Ground-state bootstrap of a ring of quartic oscillators

On the whole of ℝ⁴, with ħ = 1, H = ½(p_x² + p_y² + p_z² + p_w²) + V and
  V = 0.5(x⁴ + y⁴ + z⁴ + w⁴) + 0.1[(x − w)⁴ + (x − y)⁴ + (y − z)⁴ + (z − w)⁴].
Bound the ground energy E₀ on both sides.

Bounds, including derived ones, are rounded outwards (lower ones down, upper ones up). Widths, growth factors and percentages come from the printed numbers, and keep two significant digits.

Expanded, V = 0.7x⁴ − 0.4x³y − 0.4x³w + 0.6x²y² + 0.6x²w² − 0.4xy³ − 0.4xw³ + 0.7y⁴ − 0.4y³z + 0.6y²z² − 0.4yz³ + 0.7z⁴ − 0.4z³w + 0.6z²w² − 0.4zw³ + 0.7w⁴. The ground state is invariant under (x, y, z, w) → (−x, −y, −z, −w), (y, w) → (w, y), (x, z) → (z, x) and (x, y, z, w) → (y, x, w, z). The partial derivatives of V are
  V_x = 2.8x³ − 1.2x²y − 1.2x²w + 1.2xy² + 1.2xw² − 0.4y³ − 0.4w³
  V_y = −0.4x³ + 1.2x²y − 1.2xy² + 2.8y³ − 1.2y²z + 1.2yz² − 0.4z³
  V_z = −0.4y³ + 1.2y²z − 1.2yz² + 2.8z³ − 1.2z²w + 1.2zw² − 0.4w³
  V_w = −0.4x³ + 1.2x²w − 1.2xw² − 0.4z³ + 1.2z²w − 1.2zw² + 2.8w³
Stationarity, ⟨[H, O]⟩ = 0, gives
  O = xp_x: ⟨p_x²⟩ = 2.8⟨x⁴⟩ − 1.2⟨x³y⟩ − 1.2⟨x³w⟩ + 1.2⟨x²y²⟩ + 1.2⟨x²w²⟩ − 0.4⟨xy³⟩ − 0.4⟨xw³⟩
So E₀ = ⟨ε⟩, with ε = 2.1x⁴ − 1.2x³y − 1.2x³w + 1.8x²y² + 1.8x²w² − 1.2xy³ − 1.2xw³ + 2.1y⁴ − 1.2y³z + 1.8y²z² − 1.2yz³ + 2.1z⁴ − 1.2z³w + 1.8z²w² − 1.2zw³ + 2.1w⁴.

Every state has ⟨O†O⟩ ≥ 0, and the ground state also has ⟨O†[H, O]⟩ ≥ 0, as O cannot lower its energy. For O = ∂_x + W, with a polynomial W, these are ⟨P⟩ ≥ 0 and ⟨N⟩ ≥ 0, where
  P = xV_x + W² − W_x, N = ½V_xx − 2WV_x + 0.5|∇W|², and likewise in the other variables.

From below:
  O = ∂_x + 1.3x − 0.1y − 0.1w: P₁ = 2.8x⁴ − 1.2x³y − 1.2x³w + 1.2x²y² + 1.2x²w² − 0.4xy³ − 0.4xw³ + 1.69x² − 0.26xy − 0.26xw + 0.01y² + 0.02yw + 0.01w² − 1.3
  O = ∂_y − 0.1x + 1.3y − 0.1z: P₂ = −0.4x³y + 1.2x²y² − 1.2xy³ + 2.8y⁴ − 1.2y³z + 1.2y²z² − 0.4yz³ + 0.01x² − 0.26xy + 0.02xz + 1.69y² − 0.26yz + 0.01z² − 1.3
  O = ∂_z − 0.1y + 1.3z − 0.1w: P₃ = −0.4y³z + 1.2y²z² − 1.2yz³ + 2.8z⁴ − 1.2z³w + 1.2z²w² − 0.4zw³ + 0.01y² − 0.26yz + 0.02yw + 1.69z² − 0.26zw + 0.01w² − 1.3
  O = ∂_w − 0.1x − 0.1z + 1.3w: P₄ = −0.4x³w + 1.2x²w² − 1.2xw³ − 0.4z³w + 1.2z²w² − 1.2zw³ + 2.8w⁴ + 0.01x² + 0.02xz − 0.26xw + 0.01z² − 0.26zw + 1.69w² − 1.3
  ε − 0.5P₁ − 0.5P₂ − 0.5P₃ − 0.5P₄ = 0.7x⁴ − 0.4x³y − 0.4x³w + 0.6x²y² + 0.6x²w² − 0.4xy³ − 0.4xw³ + 0.7y⁴ − 0.4y³z + 0.6y²z² − 0.4yz³ + 0.7z⁴ − 0.4z³w + 0.6z²w² − 0.4zw³ + 0.7w⁴ − 0.855x² + 0.26xy − 0.02xz + 0.26xw − 0.855y² + 0.26yz − 0.02yw − 0.855z² + 0.26zw − 0.855w² + 2.6
This is 1.85 plus a sum of squares, whose exact Gram matrix has size 11.
Hence E₀ ≥ 1.85.

From above:
  O = ∂_x + 2.3x − 0.1y − 0.1w: N₅ = −12.88x⁴ + 6.08x³y + 6.08x³w − 5.76x²y² − 0.48x²yw − 5.76x²w² + 2.08xy³ + 0.24xy²w + 0.24xyw² + 2.08xw³ − 0.08y⁴ − 0.08y³w − 0.08yw³ − 0.08w⁴ + 4.2x² − 1.2xy − 1.2xw + 0.6y² + 0.6w² + 2.655
  O = ∂_y − 0.1x + 2.3y − 0.1z: N₆ = −0.08x⁴ + 2.08x³y − 0.08x³z − 5.76x²y² + 0.24x²yz + 6.08xy³ − 0.48xy²z + 0.24xyz² − 0.08xz³ − 12.88y⁴ + 6.08y³z − 5.76y²z² + 2.08yz³ − 0.08z⁴ + 0.6x² − 1.2xy + 4.2y² − 1.2yz + 0.6z² + 2.655
  O = ∂_z − 0.1y + 2.3z − 0.1w: N₇ = −0.08y⁴ + 2.08y³z − 0.08y³w − 5.76y²z² + 0.24y²zw + 6.08yz³ − 0.48yz²w + 0.24yzw² − 0.08yw³ − 12.88z⁴ + 6.08z³w − 5.76z²w² + 2.08zw³ − 0.08w⁴ + 0.6y² − 1.2yz + 4.2z² − 1.2zw + 0.6w² + 2.655
  O = ∂_w − 0.1x − 0.1z + 2.3w: N₈ = −0.08x⁴ − 0.08x³z + 2.08x³w + 0.24x²zw − 5.76x²w² − 0.08xz³ + 0.24xz²w − 0.48xzw² + 6.08xw³ − 0.08z⁴ + 2.08z³w − 5.76z²w² + 6.08zw³ − 12.88w⁴ + 0.6x² − 1.2xw + 0.6z² − 1.2zw + 4.2w² + 2.655
  −ε − 0.23N₅ − 0.23N₆ − 0.23N₇ − 0.23N₈ = 0.8992x⁴ − 0.6768x³y + 0.0368x³z − 0.6768x³w + 0.8496x²y² − 0.0552x²yz + 0.1104x²yw − 0.0552x²zw + 0.8496x²w² − 0.6768xy³ + 0.1104xy²z − 0.0552xy²w − 0.0552xyz² − 0.0552xyw² + 0.0368xz³ − 0.0552xz²w + 0.1104xzw² − 0.6768xw³ + 0.8992y⁴ − 0.6768y³z + 0.0368y³w + 0.8496y²z² − 0.0552y²zw − 0.6768yz³ + 0.1104yz²w − 0.0552yzw² + 0.0368yw³ + 0.8992z⁴ − 0.6768z³w + 0.8496z²w² − 0.6768zw³ + 0.8992w⁴ − 1.242x² + 0.552xy + 0.552xw − 1.242y² + 0.552yz − 1.242z² + 0.552zw − 1.242w² − 2.4426
This is −3.58 plus a sum of squares, whose exact Gram matrix has size 11.
Hence E₀ ≤ 3.58.

Give weight 1 to x, y, z and w and weight 2 to each momentum. Both conditions, for all O up to a total weight, and stationarity, for products of two such O, form a semidefinite program in the moments. Its least and greatest ⟨H⟩ bound E₀, and its duals are checked exactly. The width between the bounds is relative to the zero-point energy, E₀ − min V ≈ 2.55.

constraints | free moments | lower | upper | width | seconds
⟨V⟩ with position moments only | 11 | 0 | none | — | 0.06
weight 2, without ⟨O†[H, O]⟩ ≥ 0 | 11 | 1.98 | none | — | 0.06
weight 2 (19 operators) | 11 | 1.98 | 3.39 | 0.55 | 0.1
weight 3 (55 operators) | 32 | 2.5465 | 2.615 | 0.027 | 0.4
weight 4 (140 operators) | 77 | 2.551346 | 2.55222 | 3.4×10⁻⁴ | 2
weight 5 (316 operators) | 174 | 2.55137297 | 2.5513743 | 5.2×10⁻⁷ | 14

Trial states give E₀ ≤ 2.600 (Hartree product) and E₀ ≤ 2.55137315 (15 oscillator states a variable). The bootstrap's upper bound passes the first at weight 4.

With constraints left out at weight 4, each bound's distance from the opposite end of the best interval, [2.55137297, 2.55137315], grows by the factor in brackets:

restriction | lower | upper
no product of two momenta | 2.55113 (×9.0) | 2.55230 (×1.1)
no O above weight 2 mixes variables | 2.498 (×2000) | 2.66 (×130)
no O above weight 2 mixes three variables | 2.551335 (×1.4) | 2.55237 (×1.2)
⟨O†[H, O]⟩ ≥ 0 only to weight 3, stationarity kept | 2.5465 (×180) | 2.615 (×75)
⟨O†O⟩ only to weight 3 | 2.5471 (×160) | 2.569 (×21)

The same constraints bound other means. The further columns are uncertified.

mean of | certified at weight 4 | a loose optimum at weight 2, without ⟨O†[H, O]⟩ ≥ 0 | Hartree product state
x² | [0.30598, 0.30647] | 0.39 | 0.29
xy | [0.03388, 0.03419] | 0.037 | 0 within 10⁻⁴
yw | [0.01069, 0.01102] | 0.015 | 0 within 10⁻⁴
x⁴ | [0.25855, 0.25894] | 0.17 | 0.24
p_x² | [0.85044, 0.85074] | 0.66 | 0.87

The covariance of x and y is in [0.03388, 0.03419], so they are correlated. The variance of x is at least 0.305, so the dipole sum rule makes its polarizability at least 4 × 0.305² ≥ 0.372. A Gaussian with variances 0.28, 0.28, 0.28 and 0.28 gives E₀ ≤ 2.6325, above the best upper bound by 3.2% of the zero-point energy.